16 s and d bosons between the U(5), O(6) and SU(3) limits: the lowest L = 4 level

In the interacting boson model of a nucleus, 16 bosons occupy one s and five d states. With n_d the number of d bosons, d̃_m = (−1)^m d_(−m) and T_k = [d† × d̃] coupled to rank k,
H = 12 n_d − Q·Q − 2 T₃·T₃, Q = d†s + s†d̃ − 0.2 (√7/2) T₂,
in units of the quadrupole strength. Bound E, the lowest energy with angular momentum L = 4.

After allowing for any numerical error, bounds are rounded outwards (lower ones down, upper ones up), and gaps come from the printed numbers. In the pair matrices, diagonal elements are rounded down, and the others away from zero.

Q = 0.8 Q′ + 0.2 Q″ mixes generators of O(6) and SU(3), so Q·Q = 0.8 Q′·Q′ + 0.2 Q″·Q″ − 0.28 T₂·T₂. In the labels σ of O(6) and τ of O(5), Q′·Q′ = σ(σ + 4) − τ(τ + 3), while Q″·Q″ = C/2 − 3L(L + 1)/8 with the SU(3) Casimir C = λ² + μ² + λμ + 3λ + 3μ, and T₂·T₂ = [4n_d(n_d + 5) − 4τ(τ + 3) + L(L + 1)]/14. Also T₃·T₃ = τ(τ + 3)/2 − L(L + 1)/10. So at L = 4, H = f − 0.8 σ(σ + 4) − 0.1 C, with f = 12.4 n_d + 0.08 n_d² − 0.28 τ(τ + 3) + 5.9, and E is at least the sum of the parts' minima. This L allows τ = 2, 3, 4, 5, 6, … with n_d = τ, τ + 2, …, and f is least at n_d = 2, τ = 2. With σ ≤ 16 and C ≤ 32·35 (at λ = 32, μ = 0), E ≥ 28.22 − 256 − 112 ≥ −339.78. The first two parts both conserve τ, and together are tridiagonal in n_d, since σ(σ + 4) = 16·20 − P†P with P = d̃·d̃ − s². At τ = 2 the diagonal is (−82.18, −82.02, −68.42, −41.38, −0.9, 53.02, 120.38, 201.18) and the off-diagonal −0.8·(√3276, √5808, √7020, √6720, √5100, √2736, √588), with no eigenvalue below −170.39. Next, τ = 3 has none below −168.55, τ = 4 none below −166.30 and τ = 5 none below −163.68, nor do the remaining τ. So E ≥ −170.39 − 112 ≥ −282.39.

H is also a sum over 120 pairs, once one-body terms are shared among 15 partners. On the pair states (s², d²) of spin 0, (sd, d²) of spin 2 and d² of spin 4, the pair Hamiltonian, rounded so that its lowest eigenvalues can only fall, is [−0.6667, −4.4722; −4.4722, 6.544], [−1.7914, 0.7484; 0.7484, −2.086] and 0.644, with lowest eigenvalues ≥ −2.8059, −2.7015 and 0.644. So E ≥ 120·(−2.8059) ≥ −336.71. Fixing ⟨L·L⟩ = 20 gives −265.21. That optimum is no state, since its unrounded moments give ⟨|d†s − s†d̃|²⟩ ≈ −227 and ⟨T₃·T₃⟩ ≈ −24.

Squares of one-body operators can't be negative, so they can be subtracted from H first, as can any multiple of L·L − 20, which vanishes in this sector. The best choice, rounded, is O₁†·O₁ + 0.3276 (L·L − 20), with O₁ = −0.076 d†s + 0.133 s†d̃ + 0.056 (√7/2) T₂. The pair matrices become [−0.616, −4.427; −4.427, 10.2536], [−1.8948, 0.7424; 0.7424, −0.3287] and −2.1906, with lowest eigenvalues ≥ −2.1909, −2.1908 and −2.1906. So E ≥ 120·(−2.1909) ≥ −262.91. Unrounded, the bound is −262.89. Reoptimized, it falls to −263.58 without the squares of rank 2, while any other one kind can be left out to these digits.

The lowest L = 4 states of the three symmetry limits, and diagonalization (813 states), give upper bounds. The relaxations' moments are uncertified.
source | bound on E | ⟨n_d⟩ | ⟨n_d²⟩ | ⟨Q·Q⟩ | ⟨T₃·T₃⟩
U(5) vibrator | ≤ −110.17 | 2.00 | 4.00 | 128.18 | 3.00
O(6) γ-soft rotor | ≤ −229.56 | 7.35 | 58.20 | 311.80 | 3.00
SU(3) rotor | ≤ −208.09 | 10.43 | 112.46 | 310.02 | 11.62
diagonalization | ≤ −262.15 | 6.88 | 51.35 | 327.76 | 8.49
with squares (30 ms) | ≥ −262.89 | 6.72 | 57.65 | 326.24 | 8.63
pairs and L·L (20 ms) | ≥ −265.21 | 3.84 | 61.36 | 358.92 | −23.85
So −262.89 ≤ E ≤ −262.15, with the lower bound from the unrounded squares, which aren't printed. Relative to the quadrupole energy 327.76, the gaps are 24% for the separate Casimirs, 6.2% for the tridiagonal bound, 0.93% for pairs with ⟨L·L⟩ fixed and 0.23% with squares.

Two lower bounds and the upper bound, for even L up to 8:
L | tridiagonal | with squares | E ≤
0 | −290.64 | −269.44 | −268.82
2 | −287.92 | −267.47 | −266.81
4 | −282.39 | −262.89 | −262.15
6 | −274.06 | −255.68 | −254.83
8 | −262.96 | −245.84 | −244.87
E(2) − E(0) lies between 1.35 and 2.63, and the ratio [E(4) − E(0)]/[E(2) − E(0)] between 2.49 and 4.95, which excludes a harmonic vibrator's 2.